One electron on the bare nuclei of C₂H₈OSi (SMILES CC(O)[SiH3])

The 12 nuclei of C₂H₈OSi are fixed by this idealized Z-matrix, in bohr and degrees:
C1
C2 C1 2.9
O3 C2 2.7 C1 106
Si4 C2 3.6 C1 113 O3 130
H5 C1 2.05 C2 110 O3 55
H6 C1 2.05 C2 111 O3 −65
H7 C1 2.05 C2 112 O3 175
H8 C2 2.05 C1 108 H5 −60
H9 O3 1.85 C2 108 C1 −175
H10 Si4 2.8 C2 111 C1 −60
H11 Si4 2.8 C2 109 C1 180
H12 Si4 2.8 C2 110 C1 60
One nonrelativistic electron in ℝ³ has H = −½Δ − Σ Zᵢ/rᵢ in atomic units. We enclose the deepest levels of this ion, C₂H₈OSi⁴¹⁺.

Bounds are rounded outwards (lower ones down, upper ones up). Percentages come from the printed numbers.

Near a nucleus Z, the other 11 attract by Φ + U₁ + U₂ + …, where the multipole Uₗ has the angular mean square (Mₗrˡ)²/(2l+1), so M₁ is the field. Its 1s level should be near e = −Z²/2 − Φ. Distances are shown rounded, but all sums use them unrounded.
O3: Φ = 6/4.47 + 6/2.7 + 14/5.40 + 1/4.86 + 1/5.04 + 1/6.30 + 1/3.85 + 1/1.85 + 1/6.42 + 1/6.23 + 1/7.68 ≈ 7.963, so e ≈ −39.963. The fields, 0.82 from C2, 0.48 from Si4, 0.30 from C1, 0.29 from H9 and 7 more, combine to M₁ = 1.55; M₂ = 0.380 and M₃ = 0.165.
Si4: Φ = 6/5.43 + 6/3.6 + 8/5.40 + 1/7.24 + 1/5.89 + 1/5.75 + 1/4.57 + 1/5.62 + 3×1/2.8 ≈ 6.201, so e ≈ −104.201. The fields, 0.46 from C2, 0.27 from O3, 0.20 from C1, 0.13 from H10 and 7 more, combine to M₁ = 0.888; M₂ = 0.161 and M₃ = 0.071.

Cutting space into disjoint balls and their exterior, with Neumann conditions, lowers every level. For a nucleus alone in a ball of radius d, the slopes of hydrogen's regular s and p solutions at Zd give floors, in units of Z²: Si (d = 1) has its first two levels above −0.501×196 and −0.127×196; O (d = 1) has its first two levels above −0.501×64 and −0.159×64; C (d = 0.7) has no level under −0.522×36; H (d = 0.6) has no level under −2.557. In Si4's ball the others attract by at most Σ Z/(distance − 1) ≈ 6/4.43 + 6/2.6 + 8/4.40 + 1/6.24 + 1/4.89 + 1/4.75 + 1/3.57 + 1/4.62 + 3×1/1.8, which rounds up to 8.3. The exterior's potential is harmonic, so it is lowest on some ball's surface. For each ball, here are that attraction, the floors under its first two levels, and the floor under the potential on its surface.
ball | others | first | second | surface
C1 | 11.1 | −29.9 | – | −19.7
C2 | 14.2 | −33.0 | – | −22.8
O3 | 11.2 | −43.3 | −21.4 | −19.2
Si4 | 8.3 | −106.5 | −33.2 | −22.3
H9 (the worst H) | 13.5 | −16.1 | – | −15.2
So at most 2 levels lie under ρ = −33.2, set by Si4's second level, and the ground energy is at least −106.5, against −882 for the united atom. The balls tried give no ρ a full hartree above the 1s levels of C, so those aren't enclosed.

With that count, Temple's lower bound lies about σ²/(−33.2 − e) under the energy of a trial function with variance σ². A plain 1s has σ² ≈ M₁²/Z² + 9M₂²/2Z⁴ + 45M₃²/Z⁶. The factor 1 + Σ Uₗ(1/(lZ²) + r/((l+1)Z)), over l ≤ L, cancels those multipoles and gains about 9M₁²/4Z⁴ + 15M₂²/2Z⁶ + 525M₃²/8Z⁸.
O3: σ² ≈ 1.55²/64 + 0.380²/910 + 0.165²/5825 ≈ 0.038, and with every remainder bounded it is at most 0.038, costing 0.038/6.76 = 0.0056. Polarizing gains 0.0013 + 4.1×10⁻⁶ + 1.1×10⁻⁷, and leaves σ² ≤ 0.00023, 2.1×10⁻⁵, 1.5×10⁻⁵ for L = 1, 2, 3.
Si4: σ² ≈ 0.888²/196 + 0.161²/8537 + 0.071²/167323 ≈ 0.0040, and with every remainder bounded it is at most 0.0041, costing 0.0041/71.0 = 5.8×10⁻⁵. Polarizing gains 4.6×10⁻⁵ + 2.6×10⁻⁸ + 2.2×10⁻¹⁰, and leaves σ² ≤ 3.4×10⁻⁶, 4.8×10⁻⁸, 1.6×10⁻⁸ for L = 1, 2, 3.

Lehmann's method treats the 2 functions together: if (H−λ)(H−ρ) is negative on the span of m of them, m levels lie between λ and ρ. Terms between sites are bounded by Cauchy–Schwarz. This and Ritz's upper bounds take 0.2 s of interval arithmetic. The table has each level's enclosure without polarization, its widths before rounding as L grows, and the best enclosure.
level | near | L=0 | widths at L=1, 2, 3 | best | width/Φ
1 | Si4 | [−104.200934, −104.200876] | 5×10⁻⁸, 7×10⁻¹⁰, 2×10⁻¹⁰ | [−104.200922424, −104.200922423] | 2×10⁻⁸%
2 | O3 | [−39.9692, −39.9634] | 3×10⁻⁵, 3×10⁻⁶, 2×10⁻⁶ | [−39.964811, −39.964809] | 3×10⁻⁵%

To more digits O3's e is in [−39.9634747, −39.9634746], so level 2 lies between 0.00133 and 0.00134 below it. The balls' −106.5 was 2.2% too low.